Lowest energy at 2 flux quanta per cell in a square lattice with plane group p4

A spinless charge in the infinite plane has H = (−i∇ − A)² + V, with

V = 0.4 C₁ + 0.2 C₂ − 0.1 C₃
C₁ = cos x cos y
C₂ = cos 2x + cos 2y
C₃ = cos(2x + y) + cos(x − 2y)

Lengths are in units of a/2π and energies of (2πħ/a)²/2m, for a square of side a. Reciprocal vectors G = (h, j) have integer entries, and |G|² = h² + j². The field B = curl A is uniform, and B times the cell's area is 2π × 2. Bound the bottom E₀ of the spectrum.

Bounds are rounded outwards (lower ones down, upper ones up) unless marked ≈, and the factors exp(−X/2) and √(1 − exp(−X)) below are rounded up. Percentages come from the printed numbers.

The cell's area is 4π², so B ≈ 0.3183099, and without V the Landau levels are (2n + 1)B. Term by term V ≥ −(0.4×1 + 0.2×2 + 0.1×2) = −1, and subdividing the cell proves V ≥ v = −0.485. Hence E₀ ≥ B + v ≥ −0.167. By the diamagnetic inequality, E₀ is also at least its value with no field, which plane waves put above −0.029. To mix the two, let K = (−i∇ − A)² ≥ B and write H = 0.8K + (0.2K + V). The bracket is at least the bottom of −0.2∇² + V, which plane waves put above −0.099. So E₀ ≥ 0.8B − 0.099 ≥ 0.155, better than either.

Let P project on the lowest Landau level. It turns a wave exp(iG·r) into exp(−X/2) times a unitary, with X = |G|²/2B. These are the waves of V and V²:

wave | G² | sum of coefficients' sizes ≤ | X | exp(−X/2) ≤
C₁ | 2 | 1 | 3.142 | 0.208
C₂ | 4 | 2 | 6.28 | 0.044
C₃ | 5 | 2 | 7.85 | 0.020
C₄ = cos x + cos y | 1 | 2 | 1.571 | 0.456
C₅ = cos(2x − y) + cos(x + 2y) | 5 | 2 | 7.85 | 0.020
C₆ = cos 2x cos 2y | 8 | 1 | 12.6 | 0.002
C₇ = cos 3x + cos 3y | 9 | 2 | 14.1 | 0.001
C₈ = cos(3x + y) + cos(x − 3y) | 10 | 2 | 15.7 | 0.001
C₉ = cos(3x − y) + cos(x + 3y) | 10 | 2 | 15.7 | 0.001
C₁₀ = cos(3x + 2y) + cos(2x − 3y) | 13 | 2 | 20.4 | 0.001
C₁₁ = cos(3x − 2y) + cos(2x + 3y) | 13 | 2 | 20.4 | 0.001
C₁₂ = cos 4x + cos 4y | 16 | 2 | 25.1 | 0.001
C₁₃ = cos(4x + y) + cos(x − 4y) | 17 | 2 | 26.7 | 0.001
C₁₄ = cos(4x + 2y) + cos(2x − 4y) | 20 | 2 | 31.4 | 0.001

So ‖PVP‖ ≤ 0.4×0.208 + 0.4×0.044 + 0.2×0.02 = 0.1048. Each wave leaks out of the level with amplitude √(1 − exp(−X)), so the squared coupling to higher levels is at most (0.4×0.979 + 0.4×1 + 0.2×1)² ≤ 0.984. It's also at most ‖PV²P‖, and
V² = 0.09 + 0.16 C₁ + 0.04 C₂ − 0.04 C₄ − 0.04 C₅ + 0.12 C₆ − 0.02 C₇ + 0.04 C₈ + 0.05 C₉ − 0.02 C₁₀ − 0.02 C₁₁ + 0.02 C₁₂ − 0.02 C₁₃ + 0.005 C₁₄
makes that at most 0.09 + 0.16×0.208 + 0.08×0.044 + 0.08×0.456 + 0.08×0.02 + 0.12×0.002 + 0.04×0.001 + 0.08×0.001 + 0.1×0.001 + 0.04×0.001 + 0.04×0.001 + 0.04×0.001 + 0.04×0.001 + 0.01×0.001 ≤ 0.166. The two blocks of H are at least B − 0.1048 ≥ 0.2135 and 3B + v ≥ 0.4699. The 2×2 matrix with that diagonal and squared coupling 0.166 gives E₀ ≥ −0.086, which is no improvement. From above, the level's Gaussian state damps each wave by exp(−X). Centred at (0, 1)π, where C₁ ≈ −1.00, C₂ ≈ 2.00 and C₃ ≈ 0, it gives E₀ ≤ 0.302.

The unitaries for (1, 0) and (0, 1) commute up to exp(±2πi × 1/2), so they reduce to 2×2 clock and shift matrices, times phases exp(iθ₁) and exp(iθ₂). Now let P keep N levels. At each θ, Ritz's method gives an upper bound. Any E < (2N + 1)B + v is a lower one if no eigenvalue falls below it on subtracting [PV²P − (PVP)²]/[(2N + 1)B + v − E] (Schur). The best state's energy is stationary in θ, so a grid of half-spacing δ misses it by at most ½Σ|V(G)|(|h| + |j|)²δ² ≈ 2.50δ², an allowance that the lower bounds include.

N | (2N + 1)B + v | E₀ ≥ | E₀ ≤ | width/(B − E₀) | allowance for θ | time
1 | 0.47 | 0.048 | 0.218 | 156% | 0.0021 | 2.1 s
2 | 1.11 | 0.171 | 0.218 | 43% | 0.00024 | 1.4 s
4 | 2.38 | 0.197 | 0.218 | 19% | 0.00024 | 1.2 s
8 | 4.93 | 0.2080 | 0.2157 | 7.1% | 2.6×10⁻⁵ | 1.8 s
32 | 20.21 | 0.209201 | 0.209228 | 0.025% | 2.6×10⁻⁵ | 6.4 s

So 0.209201 ≤ E₀ ≤ 0.209228, and the lattice lowers the energy by between 0.109081 and 0.109109. The lowest level's upper bound alone finds 92% of the proved 0.109081. At other fields:

flux quanta | B | E₀ | B − E₀
0 | 0 | [−0.029, −0.028] | [0.028, 0.029]
1 | 0.1592 | [0.102, 0.111] | [0.048, 0.058]
2 | 0.3183099 | [0.209201, 0.209228] | [0.109081, 0.109109]
4 | 0.6366 | [0.501, 0.502] | [0.134, 0.136]